Exactly solvable pieces for the SU(3) Heisenberg model on a modulated ruby lattice, J = (1/4, 3/4, 1)

SU(3) spins, each with three colours, sit on an infinite ruby lattice with a periodic pattern of couplings. Its 2D cell has six sites (A1 to A6), and A5(0,1) is A5 shifted by (0,1) cells. Each cell's twelve bonds form three symmetry classes:
class 1, J₁ = 1/4: A1–A5(0,1), A2–A3(−1,0), A4–A6 (making dimers)
class 2, J₂ = 3/4: A1–A3, A1–A6, A2–A4, A2–A5, A3–A6, A4–A5 (making triangles)
class 3, J₃ = 1: A1–A2, A3–A4(0,1), A5–A6(−1,0) (making dimers)
H = Σ J Pᵢⱼ counts each bond once, and Pᵢⱼ swaps two sites' colours. Bound the ground-state energy per site, e.

Decimal bounds are rounded outwards (lower ones down, upper ones up). Gaps and percentages come from the printed numbers.

Let pₖ be the mean of ⟨P⟩ over class k. The classes have 1/2, 1 and 1/2 bonds per site, so e = (1/8)p₁ + (3/4)p₂ + (1/2)p₃. An operator inequality on a small piece, averaged over its symmetry copies, constrains p₁, p₂ and p₃ in any state. Minimizing e under such constraints gives a lower bound. A piece's sites are numbered as listed. The sum C of all swaps within a set equals Σ (column − row) over the boxes of its Young diagram, which has at most three rows, and subsets' diagrams combine by the Littlewood–Richardson rule. Diagrams are given by row lengths, in the order of the C terms.

Single bonds allow −1 ≤ p₁, p₂, p₃ ≤ 1, so e ≥ −11/8, with the optimum p = (−1, −1, −1).

Stars.
(a) On the three-arm star {A1, A2, A3, A6}, P₁₂+P₁₃+P₁₄ = C(1…4) − C(2…4) has minimum −2, at [2,1,1] [2,1] (C = −2, 0), and next −1, at [3,1] [3] (C = 2, 3). Its bonds 1–3, 1–4 (class 2) and 1–2 (class 3) give 2p₂ + p₃ ≥ −2, which the last optimum's −3 violates.
(b) On the four-arm star {A1, A2, A3, A6, A5(0,1)}, P₁₂+P₁₃+P₁₄+P₁₅ = C(1…5) − C(2…5) has minimum −2, at [2,2,1] [2,2] (C = −2, 0) and [3,1,1] [3,1] (C = 0, 2), and next −1, at [4,1] [4] (C = 5, 6). Its bonds 1–5 (class 1), 1–3, 1–4 (class 2) and 1–2 (class 3) give p₁ + 2p₂ + p₃ ≥ −2, which the last optimum's −4 violates.
By p₃ ≥ −1, (a) and (b), e = (1/8)p₃ + (1/4)(2p₂ + p₃) + (1/8)(p₁ + 2p₂ + p₃) ≥ −1/8 − 1/2 − 1/4 = −7/8, now at p = (0, −1/2, −1).

Simplices gain nothing, as p = (0, −1/2, −1) still satisfies the one inequality kept for these pieces: 3p₂ ≥ −3, from equal weights on the triangle {A1, A3, A6}.

Complete multipartite pieces.
(c) On the square {A1, A4, A2, A6} (opposite corners first), P₁₃+P₁₄+P₂₃+P₂₄ = C(1…4) − C(3,4) − C(1,2) has minimum −2, at [2,1,1] [2] [1,1] (C = −2, 1, −1) and [2,2] [2] [2] (C = 0, 1, 1), up to swapping like groups of sites, and next 0, for example at [2,1,1] [1,1] [1,1] (C = −2, −1, −1). Its bonds 2–4 (class 1), 1–4, 2–3 (class 2) and 1–3 (class 3) give p₁ + 2p₂ + p₃ ≥ −2, which the last optimum's −2 just meets.
They gain nothing, as p = (0, −1/2, −1) still satisfies the one inequality kept for these pieces.

Pieces with weighted inner bonds gain nothing, as p = (0, −1/2, −1) still satisfies all 5 inequalities kept for these pieces, which aren't listed here.

Trial states give upper bounds.
A group of n sites, antisymmetrized in n colours, has P = −1 inside. Between groups of n and m sites with s colours in common, ⟨P⟩ = s/(nm).
Colour {A1, A2} with 1,2, {A3, A4(0,1)} with 2,3 and {A5, A6(−1,0)} with 1,3, and repeat in every cell. Then p₁ = 1/4, p₂ = 1/4 and p₃ = −1, so e ≤ −9/32 = −0.28125.
Random colours have e = 11/24, and the trial state gains 71/96 on that.

Each row keeps the pieces above it, except in the last column. Gaps run from the exact fractions above to the −9/32 of the trial state, relative to that gain.
pieces added | inequalities kept for these pieces (the strongest for each left side) | e ≥ | gap | e ≥ from these and single bonds
single bonds | 6 | −1.3750 | 148% | −1.3750
stars | 8 | −0.8750 | 80% | −0.8750
simplices | 1 | −0.8750 | 80% | −1.3750
complete multipartite pieces | 1 | −0.8750 | 80% | −1.1250
pieces with weighted inner bonds | 5 | −0.8750 | 80% | −1.3750
The last column also rests on:
  for complete multipartite pieces, e = (1/2)p₂ + (3/8)p₃ + (1/8)(p₁ + 2p₂ + p₃) ≥ −1/2 − 3/8 − 1/4 = −9/8
Of the inequalities kept in all rows together, eleven aren't printed above, as no bound in the table needs them.

So −0.8750 ≤ e ≤ −0.2812. The trial state leaves slack 0 in p₃ ≥ −1, 3/2 in (a) and 7/4 in (b). Multiplied by 1/8, 1/4 and 1/8, that is 0%, 63% and 37% of the gap of 19/32. With e ≤ −9/32, single bonds and the lettered inequalities force p₂ ≤ 0.459.

Varying J₁ alone needs no new inequality. The bound is then a broken line:
J₁ | optimal p | e ≥
0 to 3/4 | (0, −1/2, −1) | −7/8
3/4 to 2 | (−1, 0, −1) | −1/2 − (1/2)J₁